Free energy of the spin-½ Heisenberg antiferromagnet on the hexagonal diamond lattice with two types of bond at T = 6

The infinite hexagonal diamond lattice has sites A, B, C and D in each cell (x,y,z). With a bare letter meaning cell 0, the bonds of type 1 are the translates of A–B, A–B(−1,0,0), A–B(0,−1,0), A–D(0,0,−1), C–D, C–D(1,0,0) and C–D(0,1,0); those of type 2 are the translates of B–C. Each site has Pauli matrices σ = (X, Y, Z), and H is the sum of σᵢ·σⱼ over bonds of type 1 and 2 σᵢ·σⱼ over bonds of type 2. Bound f = −T ln tr e^(−H/T) per site.

Bounds are rounded outwards (lower ones down, upper ones up). Gaps and their scale Δ come from the printed numbers, and Δ is rounded up.

Cover the lattice with copies of a tile of N sites. The product of their Gibbs states gives Nf ≤ −T ln tr e^(−H_tile/T) + ⟨cut bonds⟩ (Gibbs–Bogoliubov). For a lower bound, put bonds related by H's symmetries in one class, and divide each coupling in the tile by the share of its class that the tiles keep. H is then the mean of that tiling's symmetric images, and as f is concave in H, Nf is at least the scaled tile's free energy.

The tile 1 = B, 2 = C, 3 = D, 4 = A(0,0,1) has these levels.
total spin 0: −4 − 2√7, −4 + 2√7
total spin 1: the characteristic polynomial has the factor E³ + 4E² − 12E − 16, and the levels are −5.627, −1.059, 2.686
total spin 2: 4
With them unrounded, the trace is e^(1.549) + 3e^(0.9379) + 3e^(0.176) + e^(−0.215) + 3e^(−0.448) + 5e^(−2/3) ≈ 21.238, and the cut bonds average zero, so f ≤ −4.5836. Scaling 2–3 by 6 makes the trace e^(3.2321) + 3e^(3.08088) + e^(−0.232) + 3e^(−0.451) + 3e^(−1.130) + 5e^(−3/2) ≈ 95.45, so f ≥ −6.8380.

These are the bounds from the tiles found to keep the most squared coupling, with times that leave out that search.
N | bonds kept | f ≥ | f ≤ | time
4 | 3 of 8 | −6.8380 | −4.5836 | 0.01 s
8 | 8 of 16 | −5.5149 | −4.6425 | 0.03 s
12 | 15 of 24 | – | −4.7004 | 1 s

Now order the sites by z, then y, then x, then letter. Give each a shield, a few earlier sites, and let h be its bonds to earlier sites. By strong subadditivity, f is at least the mean over sites of ⟨h⟩ − T[S(site and shield) − S(shield)]. Each term alone is at least −T ln λmax(R), where R is e^(−h/T) traced over the site.
A has the earlier neighbours B(−1,0,0), B(0,−1,0), D(0,0,−1), and R has eigenvalues 2.094 (×4), 2.484 (×4). Its shield then grows by D(0,1,−1), B(1,−1,0), D(1,0,−1).
B has the earlier neighbour A, and R = 2.094. Its shield then grows by D(0,1,−1), B(1,−1,0), D(1,0,−1), C(−1,0,0), C(1,−1,0).
C has the earlier neighbour B, and R = 2.434. Its shield then grows by C(−1,0,0), C(1,−1,0), C(0,−1,0), C(2,−1,0), D(1,1,−1).
D has the earlier neighbours C, C(−1,0,0), C(0,−1,0), and R has eigenvalues 2.094 (×4), 2.484 (×4). Its shield then grows by D(−1,0,0), D(1,−1,0), D(0,−1,0).
So −(3/2) ln(2.484 × 2.094 × 2.434 × 2.484) gives f ≥ −5.18. The Markov entropy decomposition instead minimizes that mean over density matrices that agree wherever their images under H's symmetries overlap, with shields grown to k sites. Its gap to the best tiling's f ≤ −4.7004 is given relative to Δ = 0.768, the most that the best lower bound lets f lie below −T ln 2.
k | unknown averages | f ≥ | gap/Δ | time
1 | 10 | −5.1601 | 60% | 0.3 s
2 | 12 | −4.9772 | 36% | 0.1 s
3 | 23 | −4.9583 | 34% | 0.2 s
4 | 86 | −4.9363 | 31% | 0.8 s
5 | 361 | −4.9291 | 30% | 4 s
6 | 1308 | −4.9260 | 29% | 28 s

These are some uncertified averages in the density matrices that attain those bounds, with a dash where none of them holds the sites.
average | k = 1 | k = 2 | k = 6
⟨XX⟩ on A, B | −0.269 | −0.218 | −0.184
⟨XX⟩ on A, D(0,0,−1) | −0.272 | −0.205 | −0.186
⟨XX⟩ on B, C | −0.411 | −0.408 | −0.412
⟨ZZ⟩ on B(−1,0,0), B(0,−1,0) | 0.333 | 0.159 | 0.035
⟨ZZ⟩ on B(−1,0,0), D(0,0,−1) | 0.333 | 0.098 | 0.035
⟨ZZ⟩ on A, D(0,1,−1) | – | −0.328 | −0.027
⟨ZZ⟩ on B, C(−1,0,0) | – | −0.315 | −0.036

With translations as the only lattice symmetry, k = 4 gives −4.9401. For comparison, the high-temperature series −T ln 2 − (33/8)T⁻¹ − (15/4)T⁻² + (191/16)T⁻³ is no bound. It is set beside the bounds on f here.
T | k = 4 ≥ | tiles ≤ | series
24 | −16.815 | −16.765 | −16.813
12 | −8.687 | −8.583 | −8.681
6 | −4.937 | −4.700 | −4.895
3 | −3.674 | −3.084 | −3.429
3/2 | −3.660 | −2.556 | −1.919